An infinite GaS-type layer of AlO, with a cell of 5.7 bohr and model ions

The sheet has two axes of 5.7 bohr at 120°, and each cell holds Al at ±(0, 0, 1.9) and O at (1/3, 2/3, 3.65), (1/3, 2/3, −3.65), given as two fractions of those axes and a height z in bohr. The atoms are clamped model ions, with Z = 3, r_c = 1.15 for Al, and Z = 6, r_c = 0.55 for O. They repel as point charges, and attract an electron by −Z[erf(2r/r_c + 2) + erf(2r/r_c − 2)]/2r. Electrons, N = 18 per cell, move in all of three-dimensional space with kinetic energy p²/2 and repulsion 1/r (atomic units). Bound the ground-state energy per cell, e, in the limit of large periodic supercells.

Bounds are rounded outwards (lower ones down, upper ones up). Gaps and percentages come from the printed numbers.

From below. Replace the repulsion by erf(r/s)/r with s = 1.2, which is smaller and has a positive Fourier transform. Its energy then lies above its tangent at any reference charge (Onsager). Neutralize each ion by Gaussian clouds ∝ exp(−r²/w²), with the charges Al 1.6 (w = 2.4) + 1.4 (w = 2.6); O 3.5 (w = 1.3) + 2.5 (w = 1.2). The electrons become independent, and a cloud of charge q adds q erf(r/√(w² + s²))/r to its ion's potential, which makes it short-ranged:

r | 0.4 | 0.7 | 1 | 2 | 3
Al | 0.97 | 0.62 | 0.10 | −0.43 | −0.13
O | 0.52 | −3.0 | −2.4 | −0.31 | −0.030

The constants per cell are −N/(s√π) = −8.463 for the electrons' self-energy, −21.653 for the clouds', and 3.207 from the leftover repulsions Σqq′ erfc(d/√(w² + w′² + s²))/d between sites at distance d. They come from these pairs, at unrounded d:

pair | d | number per cell | energy
Al–O | 3.727 | 6 | 2.408
Al–Al | 3.800 | 1 | 0.353
Al–Al | 5.700 | 6 | 0.290
O–O | 5.700 | 6 | 0.007
Al–O | 6.452 | 6 | 0.046
others | – | – | 0.103

Neumann walls can only lower the levels, so cut space at a centred slab of thickness 16. Outside it the potential exceeds −0.0017, so nothing there lies below the Fermi level, −0.0734. Each screened ion's potential is negative from the walls on, so adding its mirror images lowers the potential inside and makes it periodic. Those bands are certified with 3803 cosine and plane waves, where a Schur complement for the others costs 0.010, and on 100 k-points, where concavity in k costs 0.049. With both allowances they sum to at least −7.591, and the occupied ones, with all but the farthest waves' part of that complement, are:

band | parity | near k = 0 | sampled range | electrons | energy
1 | even in z | −1.100 | −1.100 to −1.081 | 2 | −2.174
2 | odd in z | −1.099 | −1.099 to −1.080 | 2 | −2.173
3 | even in z | −0.389 | −0.389 to −0.330 | 2 | −0.712
4 | odd in z | −0.253 | −0.339 to −0.250 | 2 | −0.602
5 | even in z | −0.148 | −0.290 to −0.148 | 2 | −0.508
6 | odd in z | −0.145 | −0.273 to −0.145 | 2 | −0.434
7 | even in z | −0.148 | −0.242 to −0.148 | 2 | −0.404
8 | odd in z | −0.145 | −0.204 to −0.145 | 2 | −0.366
9 | even in z | −0.122 | −0.122 to −0.073 | 2 | −0.168
The energies total −7.541. Concavity, the farthest waves and rounding take off another 0.050.

From above. Take Bloch orbitals that vanish on the walls (3664 waves, periodic parts frozen around each of 25 k-points). Confining the electric field to the slab can only raise its energy (Thomson), which bounds the electrostatics by an Ewald sum over mirror images, whose cores only repel. The freezing damps exchange at separation r by no more than a factor 1 − (r/13)², and what lies beyond is negative and dropped.

trial state | kinetic | ions and Hartree ≤ | exchange ≤ | e ≤ | time
unpolarized | 12.797 | −34.236 | −6.304 | −27.74 | 54 s

The lower bound depends on the clouds as follows, each with its own s. The sums list the three constants in the order above, and gaps are relative to the trial state's exchange energy.

clouds | s | constants + bands | e ≥ | gap to −27.74, over 6.304 | time
points (w = 0) | 1.9 | −5.345 − 26.725 + 0.172 − 7.181 | −39.08 | 180% | 21 s
Al 3 (w = 2.5); O 6 (w = 1.3) | 1.2 | −8.463 − 21.223 + 3.279 − 8.109 | −34.52 | 108% | 21 s
Al 1.6 (w = 2.4) + 1.4 (w = 2.6); O 3.5 (w = 1.3) + 2.5 (w = 1.2) | 1.2 | −8.463 − 21.653 + 3.207 − 7.591 | −34.50 | 107% | 21 s

At fixed clouds, s trades two losses, measured here in the best trial state: the dropped repulsion erfc(r/s)/r, mirror images included, and the energy of the density's fluctuations about its mean.

s | dropped repulsion | fluctuations | constants + bands | e ≥
0.54 | 0.538 | 13.0 | −18.806 − 24.697 + 2.490 − 2.345 | −43.36
0.84 | 1.32 | 6.74 | −12.090 − 23.448 + 2.744 − 3.767 | −36.57
1.2 | 2.68 | 3.72 | −8.463 − 21.653 + 3.207 − 7.591 | −34.50
1.5 | 4.09 | 2.50 | −6.770 − 20.103 + 3.741 − 11.954 | −35.09
1.8 | 5.69 | 1.77 | −5.642 − 18.612 + 4.424 − 16.674 | −36.51

The walls can also be moved in. The spreads are the electrons' uncertified rms z.

slab | potential outside ≥ | e ≥ (Neumann) | spread | e ≤ (Dirichlet) | spread
13 | −0.058 | −34.60 | 3.46 | −27.59 | 3.36
14 | −0.018 | −34.54 | 3.44 | −27.69 | 3.39
16 | −0.0017 | −34.50 | 3.43 | −27.74 | 3.41

So −34.50 ≤ e ≤ −27.74, a gap of 0.376 per electron. Per cell it is 107% of the trial exchange energy and 24% of the upper bound's size. Narrowing the slab to 13 costs 0.10 below and 0.15 above. At s = 1.2 the two losses make up 39.6% and 55.0% of the gap, and the band sum's allowances 0.9%, which leaves 4.5% for the rest.